Density-matrix bounds for triplet TcO⁺ as its bond stretches, (12e, 10o)

The bond length is set to r = 1.62, 1.9, 2.3, 2.8, 3.2 and 4 Å. At each point H is the Coulomb Hamiltonian of 12 electrons in the 10 natural orbitals of a ³A₁ CASSCF/def2-TZVP (core potential on Tc) solution, with 5 inner orbitals (3 a₁, 1 b₁, 1 b₂) kept full. This finite model is defined by its integrals in double precision, and its lower bounds say nothing about the continuum.

Orbitals at 1.62 Å (C2v labels; main atomic weights):
1 (a₁): O 2sσ
2 (a₂): Tc 4dδ
3 (a₁): σ; O 2p 67%, Tc 4d 31%
4 (b₁), 5 (b₂): π; O 2p 68%, Tc 4d 31%
6 (a₁): nonbonding σ; Tc 5s 43%, Tc 4d 38%
7 (a₁): Tc 4dδ
8 (b₁), 9 (b₂): π*; Tc 4d 65%, O 2p 29%
10 (a₁): σ*; Tc 5s 36%, Tc 4d 24%, non-valence 23%

E(r) is H's lowest triplet eigenvalue, in millihartree (mEh) from −154.589 hartree. The correlation energy will mean its depth below Φ, the high-spin determinant of these orbitals with most weight in that state. How do the lower bounds hold up along this path, and what do they prove about its shape?

Energy bounds are rounded outwards (lower ones down, upper ones up). The gaps and percentages that follow come from the printed numbers.

⟨H⟩ is linear in the one- and two-electron density matrices (the moments), so its minimum under conditions that every state obeys is a lower bound, here certified in interval arithmetic. The minimizing moments are called the optimum. With annihilators a, occupations n = a†a and their total N, ⟨B†B⟩ ≥ 0 for any linear combination B of monomials aa (D), a†a† (Q) or a†a (G). For aaa (T1) or a†aa (T2), the three-electron terms cancel in ⟨B†B + BB†⟩ ≥ 0. T2′ is ⟨B†B + CC†⟩ ≥ 0, where C is of type a†aa and B adds single annihilators to it. The moments are averaged over the triplet (Ψ's below, too), and obey the sum rules ⟨S²⟩ = 2 and ⟨X(N − 12)⟩ = 0 for X = 1 or a†a.

Full CI gives the trial state Ψ (³A₁), which is numerically exact, so the gaps below are the lower bounds' own slack.
r | natural occupations | weight of Φ | correlation energy | E ≤
1.62 Å | 2.00 1.99 1.95 1.91 1.91 1.01 1.00 0.09 0.09 0.04 | 0.88 | 197 | −197.18
1.9 Å | 2.00 1.98 1.94 1.81 1.81 1.03 1.00 0.20 0.20 0.04 | 0.77 | 247 | −160.13
2.3 Å | 2.00 2.00 1.97 1.35 1.35 1.01 1.00 0.65 0.65 0.02 | 0.31 | 387 | −102.4
2.8 Å | 2.00 2.00 1.99 1.08 1.08 1.00 1.00 0.92 0.92 0.01 | 0.14 | 546 | −93.34
3.2 Å | 2.00 2.00 1.99 1.03 1.03 1.00 1.00 0.97 0.97 0.01 | 0.12 | 604 | −90.22
4 Å | 2.00 2.00 1.99 1.01 1.01 1.00 1.00 0.99 0.99 0.01 | 0.11 | 658 | −86.15
At 2.3 Å, 2.8 Å, 3.2 Å and 4 Å, Φ is a poor reference. It may lie well above the Hartree–Fock determinant, which would make the relative gaps there look smaller.

Lower bounds, with each gap as a share of the correlation energy:
r | DQ | DQG | DQG+T1 | DQG+T1+T2′
1.62 Å | −2056 (944%) | −230.0 (17%) | −222.0 (13%) | −201.18 (2.0%)
1.9 Å | −2587 (983%) | −214.9 (22%) | −204.6 (18%) | −170.90 (4.4%)
2.3 Å | −3143 (786%) | −164.8 (16%) | −158.3 (14%) | −125.9 (6.1%)
2.8 Å | −3626 (647%) | −127.9 (6.3%) | −125.5 (5.9%) | −105.03 (2.1%)
3.2 Å | −3886 (628%) | −116.3 (4.3%) | −114.6 (4.0%) | −99.07 (1.5%)
4 Å | −4259 (634%) | −107.1 (3.2%) | −105.83 (3.0%) | −94.40 (1.3%)
mean seconds | 0.2 | 0.3 | 0.9 | 8.0

Next is the DQG optimum, uncertified. An eigenvalue is the least value of a condition's mean square over B with coefficients of norm 1 (– if above −10⁻⁵). At every point another triplet is so close that the optimum may resemble a mixture of states.
r | DQG gap | largest difference from Ψ's occupations | T1 eigenvalue | T2 eigenvalue | gap closed by T1
1.62 Å | 32.82 | 0.34 | −0.024 | −0.043 | 24%
1.9 Å | 54.77 | 0.51 | −0.050 | −0.079 | 19%
2.3 Å | 62.4 | 0.74 | −0.096 | −0.15 | 10%
2.8 Å | 34.56 | 0.79 | −0.089 | −0.15 | 6.9%
3.2 Å | 26.08 | 0.79 | −0.082 | −0.16 | 6.5%
4 Å | 20.95 | 0.78 | −0.093 | −0.17 | 6.1%

At 1.62 Å, Ψ has the leading weights |2222211000⟩ 0.882, |2221111110⟩ 0.022, |2220211200⟩ 0.017 (digits are occupations of that point's natural orbitals, in order). The DQG optimum violates T1, for example on orbitals 4 [π], 6 [nonbonding σ] and 10 [σ*]. Take B₁ = a₁₀↓a₆↑a₄↑ and B₂ = a₆↓a₆↑a₄↑ (braces are anticommutators).
rounded mean of | Ψ | DQG
{B₁†, B₁} = n₄↑n₆↑n₁₀↓ + (1−n₄↑)(1−n₆↑)(1−n₁₀↓) = 1 − n₄↑ − n₆↑ − n₁₀↓ + n₄↑n₆↑ + n₄↑n₁₀↓ + n₆↑n₁₀↓ | 0.026 | 0.028
{B₂†, B₂} = n₄↑n₆↑n₆↓ + (1−n₄↑)(1−n₆↑)(1−n₆↓) | 0.009 | −0.004
{B₁†, B₂} = [n₄↑n₆↑ − (1−n₄↑)(1−n₆↑)]a†₁₀↓a₆↓ = −(1 − n₄↑ − n₆↑)a†₁₀↓a₆↓ | 0.005 | 0.020
The last column's −0.004 for B₂ is already impossible, and the cross term makes it worse. For B = B₁ − 2B₂, ⟨B†B + BB†⟩ = 0.028 − 4×0.004 − 4×0.020 = −0.068, against 0.042 in Ψ. Alone, this 2×2 block gives E ≥ −229.8, closing 0.6% of the gap.

That optimum also violates T2, for example on orbitals 6 [nonbonding σ], 8 [π*] and 10 [σ*]. Take B₁ = a†₈↓a₁₀↑a₆↓ and B₂ = a†₈↓a₆↓a₆↑.
rounded mean of | Ψ | DQG
{B₁†, B₁} = n₆↓(1−n₈↓)n₁₀↑ + (1−n₆↓)n₈↓(1−n₁₀↑) = n₈↓ − n₆↓n₈↓ + n₆↓n₁₀↑ − n₈↓n₁₀↑ | 0.027 | 0.029
{B₂†, B₂} = n₆↑n₆↓(1−n₈↓) + (1−n₆↑)(1−n₆↓)n₈↓ | 0.009 | −0.004
{B₁†, B₂} = −[n₆↓(1−n₈↓) − (1−n₆↓)n₈↓]a†₁₀↑a₆↑ = −(n₆↓ − n₈↓)a†₁₀↑a₆↑ | −0.005 | −0.024
The last column's −0.004 for B₂ is already impossible, and the cross term makes it worse. For B = B₁ + B₂, ⟨B†B + BB†⟩ = 0.029 − 0.004 − 2×0.024 = −0.023, against 0.026 in Ψ. Alone, this 2×2 block gives E ≥ −229.8, closing 0.6% of the gap.

At 2.3 Å, where the DQG gap is largest in mEh, Ψ has the leading weights |2222211000⟩ 0.314, |2221111110⟩ 0.113, |2221211100⟩ 0.112. The DQG optimum violates T2, for example on orbitals 4, 5 [π] and 8, 9 [π*]. Take B₁ = a†₈↓a₅↓a₅↑, B₂ = a†₄↓a₉↑a₅↓ and B₃ = a†₄↓a₉↓a₅↑.
rounded mean of | Ψ | DQG
{B₁†, B₁} = n₅↑n₅↓(1−n₈↓) + (1−n₅↑)(1−n₅↓)n₈↓ = n₈↓ + n₅↑n₅↓ − n₅↑n₈↓ − n₅↓n₈↓ | 0.445 | 0.478
{B₂†, B₂} = (1−n₄↓)n₅↓n₉↑ + n₄↓(1−n₅↓)(1−n₉↑) | 0.060 | 0.056
{B₃†, B₃} = (1−n₄↓)n₅↑n₉↓ + n₄↓(1−n₅↑)(1−n₉↓) | 0.040 | 0.006
{B₁†, B₂} = [n₅↓ + (1−n₅↓)]a†₄↓a†₅↑a₉↑a₈↓ = a†₄↓a†₅↑a₉↑a₈↓ | 0.117 | 0.164
{B₁†, B₃} = −[n₅↑ + (1−n₅↑)]a†₄↓a†₅↓a₉↓a₈↓ = −a†₄↓a†₅↓a₉↓a₈↓ | 0.070 | −0.077
{B₂†, B₃} = [(1−n₄↓) + n₄↓]a†₅↓a†₉↑a₉↓a₅↑ = a†₅↓a†₉↑a₉↓a₅↑ | 0.041 | 0.000
For B = B₁ − 2B₂ + 2B₃, the last column gives ⟨B†B + BB†⟩ = 0.478 + 4×0.056 + 4×0.006 − 4×0.164 − 4×0.077 − 8×0.000 = −0.238, against 0.329 in Ψ. Alone, this 3×3 block gives E ≥ −164.6, closing 0.3% of the gap.

That optimum also violates T1, for example on orbitals 2 [Tc 4dδ], 5 [π], 7 [Tc 4dδ] and 8, 9 [π*]. Take B₁ = a₇↑a₅↑a₂↑ and B₂ = a₉↑a₈↑a₅↑.
rounded mean of | Ψ | DQG
{B₁†, B₁} = n₂↑n₅↑n₇↑ + (1−n₂↑)(1−n₅↑)(1−n₇↑) = 1 − n₂↑ − n₅↑ − n₇↑ + n₂↑n₅↑ + n₂↑n₇↑ + n₅↑n₇↑ | 0.318 | 0.284
{B₂†, B₂} = n₅↑n₈↑n₉↑ + (1−n₅↑)(1−n₈↑)(1−n₉↑) | 0.059 | 0.016
{B₁†, B₂} = −[n₅↑ + (1−n₅↑)]a†₂↑a†₇↑a₉↑a₈↑ = −a†₂↑a†₇↑a₉↑a₈↑ | 0.004 | 0.126
In the last column the cross term's size exceeds the Cauchy–Schwarz limit √(0.284×0.016) = 0.067. For B = B₁ − 2B₂, ⟨B†B + BB†⟩ = 0.284 + 4×0.016 − 4×0.126 = −0.156, against 0.538 in Ψ. Alone, this 2×2 block gains next to nothing.

At 4 Å, Ψ has the leading weights |2221111110⟩ 0.166, |2222211000⟩ 0.106, |2221211100⟩ 0.104. The DQG optimum violates T1, for example on orbitals 4, 5 [π] and 8, 9 [π*]. Take B₁ = a₈↑a₅↓a₅↑, B₂ = a₉↓a₉↑a₈↑ and B₃ = a₉↓a₅↑a₄↑.
rounded mean of | Ψ | DQG
{B₁†, B₁} = n₅↑n₅↓n₈↑ + (1−n₅↑)(1−n₅↓)(1−n₈↑) = 1 − n₅↑ − n₅↓ − n₈↑ + n₅↑n₅↓ + n₅↑n₈↑ + n₅↓n₈↑ | 0.312 | 0.503
{B₂†, B₂} = n₈↑n₉↑n₉↓ + (1−n₈↑)(1−n₉↑)(1−n₉↓) | 0.312 | 0.190
{B₃†, B₃} = n₄↑n₅↑n₉↓ + (1−n₄↑)(1−n₅↑)(1−n₉↓) | 0.063 | 0.052
{B₁†, B₂} = [n₈↑ + (1−n₈↑)]a†₅↑a†₅↓a₉↓a₉↑ = a†₅↑a†₅↓a₉↓a₉↑ | −0.312 | −0.292
{B₁†, B₃} = −[n₅↑ + (1−n₅↑)]a†₅↓a†₈↑a₉↓a₄↑ = −a†₅↓a†₈↑a₉↓a₄↑ | −0.104 | −0.024
{B₂†, B₃} = [n₉↓ + (1−n₉↓)]a†₈↑a†₉↑a₅↑a₄↑ = a†₈↑a†₉↑a₅↑a₄↑ | 0.104 | −0.047
For B = B₁ + 2B₂ + 2B₃, the last column gives ⟨B†B + BB†⟩ = 0.503 + 4×0.190 + 4×0.052 − 4×0.292 − 4×0.024 − 8×0.047 = −0.169, against 0.980 in Ψ. Alone, this 3×3 block gains next to nothing.

One point's lower bound and another's upper bound enclose E(4 Å) − E(1.62 Å), which the trial energies put at 111.03.
conditions | at least | at most | width over that
DQG | −107.1 − (−197.18) = 90.08 | −86.15 − (−230.0) = 143.85 | 48%
DQG+T1 | −105.83 − (−197.18) = 91.35 | −86.15 − (−222.0) = 135.85 | 40%
DQG+T1+T2′ | −94.40 − (−197.18) = 102.78 | −86.15 − (−201.18) = 115.03 | 11%
DQG+T1+T2′ proves that 1.62 Å is the lowest of these points in this orbital space, whereas DQG+T1 cannot rule out 1.9 Å.